The best shape of cluster for the spinless t–V model on a two-dimensional net with pentagons and three sites per cell at n = 1/2

Spinless fermions move on an infinite two-dimensional lattice with sites A, B and C in each cell. Each cell's bonds, with the far end's cell offset in brackets, are of three types:
  α: A–B, A–B(1,1)
  β: B–C, A–C(1,0)
  γ: C–C(1,1)
Coordination numbers are 3 for A and B, and 4 for C.

  H = Σ_bonds [−t T_ij + V q_i q_j],

with T_ij = c†_i c_j + h.c. and q_i = n_i − ½. Here t = 1 and V = 1. There are n = 1/2 fermions per site, or 3/2 per cell, and e is the ground-state energy per site.

Which of these clusters of five sites gives the highest lower bound on e? Sites are named by position, so B10 is site B of cell (1,0).
  (a) A00 B00 C00 C11 C22
  (b) A00 C00 B11 C11 C22
  (c) A00 B00 C00 C10 C11
  (d) A00 B00 B11 C11 C22
  (e) A00 C00 A01 B11 C11
  (f) A00 B00 C10 A11 C21
  (g) A00 B00 C10 B11 C21
  (h) A00 B00 C00 B11 C11

Bounds are rounded outwards (lower ones down, upper ones up). Gaps come from the printed numbers.

Averaging a ground state over the lattice's symmetries keeps its energy and gives equivalent terms equal means. The equivalent sites are A ~ B. So if a cluster operator h has the same total coefficient, for each type of term, as one cell of H − μ Σ q_i, then 3e = ⟨h⟩, which is at least the lowest level λ of h over all sectors of particle number. Each bound has its own best μ, and a cluster's means refer to a mixture of the lowest states of h with the right density. A cell has two α bonds, two β bonds and one γ bond, so with the sites numbered as listed, equal weights are:
cluster | bonds | shape | weight of a bond (α, β, γ) | of a site (A, C)
(a) | α 12, β 23, γ 34 45 | path | 2, 2, 1/2 | 1, 1/3
(b) | α 13, β 34, γ 24 45 | tree | 2, 2, 1/2 | 1, 1/3
(c) | α 12, β 14 23, γ 35 | path | 2, 1, 1 | 1, 1/3
(d) | α 12 13, β 34, γ 45 | path | 1, 2, 1 | 2/3, 1/2
(e) | α 14, β 35 45, γ 25 | tree | 2, 1, 1 | 2/3, 1/2
(f) | α 12, β 13 45, γ 35 | path | 2, 1, 1 | 2/3, 1/2
(g) | α 12 14, β 13, γ 35 | tree | 1, 2, 1 | 2/3, 1/2
(h) | α 12 14, β 23 45, γ 35 | 5-ring | 1, 1, 1 | 2/3, 1/2

Upper bounds come from trial states. Uncorrelated sites, filled at random, have energy 0. A Hartree–Fock state with about equal densities on equivalent sites gives e ≤ −0.8791. Separate strips holding 9/10 of the bonds, in matrix-product states of bond dimension 50, give e ≤ −0.8475. A gap is the distance from a lower bound to −0.8791, relative to the energy 0.8791 gained over the uncorrelated sites.

Each bound is at its best μ. N lists the particle numbers in one optimal mixture, with uncertified probabilities.
cluster | equal weights | optimized weights | gap | N | seconds
(a) | −1.3735 | −1.3627 | 55% | 2 (0.50), 3 (0.50) | <0.1
(b) | −1.3333 | −1.3333 | 52% | 2 (0.50), 3 (0.50) | <0.1
(c) | −1.3804 | −1.3741 | 56% | 2 (0.50), 3 (0.50) | <0.1
(d) | −1.3804 | −1.3217 | 50% | 2 (0.50), 3 (0.50) | <0.1
(e) | −1.4360 | −1.3887 | 58% | 2 (0.50), 3 (0.50) | <0.1
(f) | −1.4510 | −1.3986 | 59% | 2 (0.50), 3 (0.50) | <0.1
(g) | −1.2304 | −1.2304 | 40% | 2 (0.50), 3 (0.50) | <0.1
(h) | −1.1530 | −1.1493 | 31% | 2 (0.49), 3 (0.51) | <0.1

Cluster (h) is best either way. Here a cluster with more bonds always gives the better optimized bound. Reweighting helps (d) most, by 0.0587.

The weights of (f), at μ = 0, round to
  h = −2 T_12 − 1.55 T_13 − 0.45 T_45 − T_35 + 2 q_1 q_2 + 1.54 q_1 q_3 + 0.46 q_4 q_5 + q_3 q_5.
With 0, 1, 2, … fermions the lowest levels are about 1.25, −2.80, −4.196, −4.196, −2.80, 1.25. The proved minimum gives e ≥ −4.1958/3 = −1.3986.

The weights of (g), at μ = 0, round to
  h = −2(T_12 + T_14)/2 − 2 T_13 − T_35 + 2(q_1 q_2 + q_1 q_4)/2 + 2 q_1 q_3 + q_3 q_5.
The levels are about 1.25, −2.94, −3.691, −3.691, −2.94, 1.25. The proved minimum gives e ≥ −3.6911/3 ≥ −1.2304.

For (h), at μ = −1.015, h is the sum over rows of the coefficient times the average of the operators.
operators | equal share | mean at equal shares (uncertified) | optimized coefficient, rounded
q_i on A and B, total 2.03:
  q_1 | 1/3 | 0.12 | 0.73
  q_2, q_4 | 2/3 | −0.10 | 1.3
The terms that leave no choice add −2(T_12 + T_14)/2 − 2(T_23 + T_45)/2 − T_35 + 2(q_1 q_2 + q_1 q_4)/2 + 2(q_2 q_3 + q_4 q_5)/2 + q_3 q_5 + 1.015(q_3 + q_5)/2.
The levels are about −0.27, −2.67, −3.448, −3.448, −0.52, 2.77. The proved minimum gives e ≥ −3.4480/3 ≥ −1.1494. A separate certificate, not shown, has less rounded coefficients, and its own minimum over all particle numbers gives −1.1493. Equal weights let ⟨q_1⟩ exceed ⟨q_2⟩ by 0.22, and the optimum brings both to about −0.01.

The gap 0.2702 of (h) splits among the terms of H by the difference of their uncertified means:
term | coefficient per site | mean in the bound | in the best trial state | part of the gap
T_ij on α bonds | −2/3 | 0.58004 | 0.51792 | 0.0414
T_ij on β bonds | −2/3 | 0.57144 | 0.45169 | 0.0798
T_ij on γ bonds | −1/3 | 0.58862 | 0.41858 | 0.0567
q_i q_j on α bonds | 2/3 | −0.11147 | −0.06694 | 0.0297
q_i q_j on β bonds | 2/3 | −0.10970 | −0.05125 | 0.0390
q_i q_j on γ bonds | 1/3 | −0.11387 | −0.04331 | 0.0235
These approximate parts add up to 0.2701.

Two shapes can share H, each adding its own λ. Pairing (h) with (g) gives −1.1485, with (e) −1.1490 and with (b) −1.1491, and pairing it with (a), (c), (d) or (f) gains nothing at this precision.

Result: −1.1485 ≤ e ≤ −0.8791, a gap of 31%. The lower bound comes from pairing (h) with (g), by a separate certificate that is not shown.

With V tripled, the optimized bounds become (a) −1.8998, (b) −1.8612, (c) −1.9177, (d) −1.8424, (e) −1.9398, (f) −1.9516, (g) −1.7330 and (h) −1.5555, so the lead is unchanged.